Temple and Schur bounds for Fe₃Ni₂ as a 5-site fragment of the triangular lattice

Sites 1, 3, 5 are Fe³⁺ (s = 5/2); sites 2, 4 are Ni²⁺ (s = 1). H = Σ J Sᵢ·Sⱼ over 5 bonds (model values, cm⁻¹):
J = 24 on 1–4, 4–5
J = 20 on 1–3, 2–5, 3–4
Bound E(S), the lowest energy of total spin S, and find the ground state's spin.

Bounds are rounded outwards (lower ones down, upper ones up), and the squared elements w and the terms of Schur's sum are rounded up. Errors and differences come from the printed numbers.

With S(…) summing spins, H is H₀ = 20 S₁·S₃ + 20 S₂·S₅ + 24 S(1,2,3,5)·S₄ plus V = −24 S₂·S₄ − 4 S₃·S₄. If S(1,3), S(2,5) and S(1,2,3,5) have spins a, b and c, H₀ has Kambe's levels ε = 10 a(a+1) + 10 b(b+1) − 12 c(c+1) + 12 S(S+1) − 306.5. Piece by piece,
  −24 S₂·S₄ ≥ −24×1×1 = −24
  −4 S₃·S₄ ≥ −4×(5/2)×1 = −10
So V ≥ −24 − 10 = −34.

By Weyl, a sector's nth level is at least its nth ε − 34; ρ is this bound for n = 2. Its first Kambe state has ⟨H⟩ = η ≥ E, where each bond of V adds J × projection factors × the dot product of the groups it joins. V's squared elements w to other states follow from 6j symbols, and only nonzero ones are listed. Temple gives E ≥ η − Σw/(ρ − η) if η < ρ. The Schur complement gives E ≥ L if L < ρ and Σ w/(ε − 34 − L) ≤ η − L.

S = 1/2, 18 multiplets: (a, b, c) = (0, 3/2, 3/2) at ε = −305, (1, 3/2, 3/2) at −285, (1, 3/2, 1/2) at −249, (2, 3/2, 3/2) at −245, …
  η = −305 − 24×(−2/5)×(−5/2) + 0 = −329, and ρ = −319.
  To (1, 3/2, 3/2) at −285: w = 4²×175/36 < 77.78
  To (1, 3/2, 1/2) at −249: w = 4²×35/36 < 15.56
  Temple: E ≥ −329 − 93.34/10 ≥ −338.34.
  Schur: L = −334.37 works, as 77.78/15.37 + 15.56/51.37 ≤ 5.061 + 0.303 = 5.364 ≤ 5.37.

S = 3/2, 33 multiplets: (a, b, c) = (1, 3/2, 5/2) at ε = −309, (0, 5/2, 5/2) at −279, (0, 3/2, 3/2) at −269, (2, 3/2, 5/2) at −269, …
  η = −309 − 24×(−6/25)×(−7/2) − 4×(1/5)×(−7/2) = −326.36, and ρ = −313.
  To (0, 3/2, 3/2) at −269: w = 4²×21/8 = 42
  To (2, 3/2, 5/2) at −269: w = 4²×168/125 = 21.504
  To (1, 5/2, 5/2) at −259: w = 24²×392/1875 < 120.5
  To (1, 3/2, 3/2) at −249: w = (−4×24 − 5×4)²×27/5000 < 72.67
  To (2, 3/2, 3/2) at −209: w = 4²×12/125 = 1.536
  To (1, 5/2, 3/2) at −199: w = 24²×7/1250 = 3.2256
  Temple: E ≥ −326.36 − 261.4356/13.36 ≥ −345.93, worse than Weyl's −343.
  Schur: L = −333 works, as 42/30 + 21.504/30 + 120.5/40 + 72.67/50 + 1.536/90 + 3.2256/100 ≤ 1.4 + 0.717 + 3.013 + 1.454 + 0.018 + 0.033 = 6.635 ≤ 6.64.

S = 5/2, 42 multiplets: (a, b, c) = (2, 3/2, 7/2) at ε = −293, (1, 5/2, 7/2) at −283, (1, 3/2, 5/2) at −249, (2, 5/2, 7/2) at −243, …
  η = −293 − 24×(−6/35)×(−9/2) − 4×(2/7)×(−9/2) = −10723/35, between −306.372 and −306.371, and ρ = −317.
  To (1, 3/2, 5/2) at −249: w = 4²×64/21 < 48.77
  To (2, 5/2, 7/2) at −243: w = 24²×48/175 < 158
  To (3, 3/2, 7/2) at −233: w = 4²×729/1372 < 8.502
  To (2, 3/2, 5/2) at −209: w = (−4×24 − 5×4)²×2/245 < 109.9
  To (2, 5/2, 5/2) at −159: w = 24²×2/105 < 10.98
  To (3, 3/2, 5/2) at −149: w = 4²×27/1372 < 0.3149
  Temple fails, as η ≥ ρ.
  Schur: L = −317.01 works, as 48.77/34.01 + 158/40.01 + 8.502/50.01 + 109.9/74.01 + 10.98/124.01 + 0.3149/134.01 ≤ 1.434 + 3.95 + 0.171 + 1.485 + 0.089 + 0.003 = 7.132 ≤ 10.638. Only L < ρ stops L from rising, although V doesn't couple the first state to the second.

Diagonalization certifies −331.8431 ≤ E(1/2) ≤ −331.8430. Errors from that upper end, relative to η − E ≈ −329 + 331.843 = 2.843, with Schur and Ritz keeping the lowest Kambe states exactly:
  Weyl: ≥ −339 (252%)
  Temple: ≥ −338.34 (229%)
  1 state: ≥ −334.37 (89%), ≤ −329 (100%)
  2 states: ≥ −331.98 (4.8%), ≤ −331.56 (10%)
  3 states: ≥ −332.03 (6.6%), ≤ −331.59 (8.9%)
  5 states: ≥ −331.8454 (0.084%), ≤ −331.8356 (0.26%)
  9 states: ≥ −331.8431 (<0.01%), ≤ −331.8429 (<0.01%)
Schur's bound holds at every size, but need not rise with it.
Second-order perturbation theory, −329 − 77.78/20 − 15.56/56 ≈ −333.17, is too low by 47% of η − E.

For other spins Weyl gives E(7/2) ≥ −301 from (2, 5/2, 9/2), E(9/2) ≥ −265 from (3, 5/2, 11/2), E(11/2) ≥ −219 from (3, 7/2, 13/2), and no less for the rest. That leaves S = 1/2 and 3/2 open. With every sector diagonalized, E(1/2) ≤ −331.843 and any other spin has E ≥ −329.934, so 1/2 is lowest, by at least 1.909 cm⁻¹.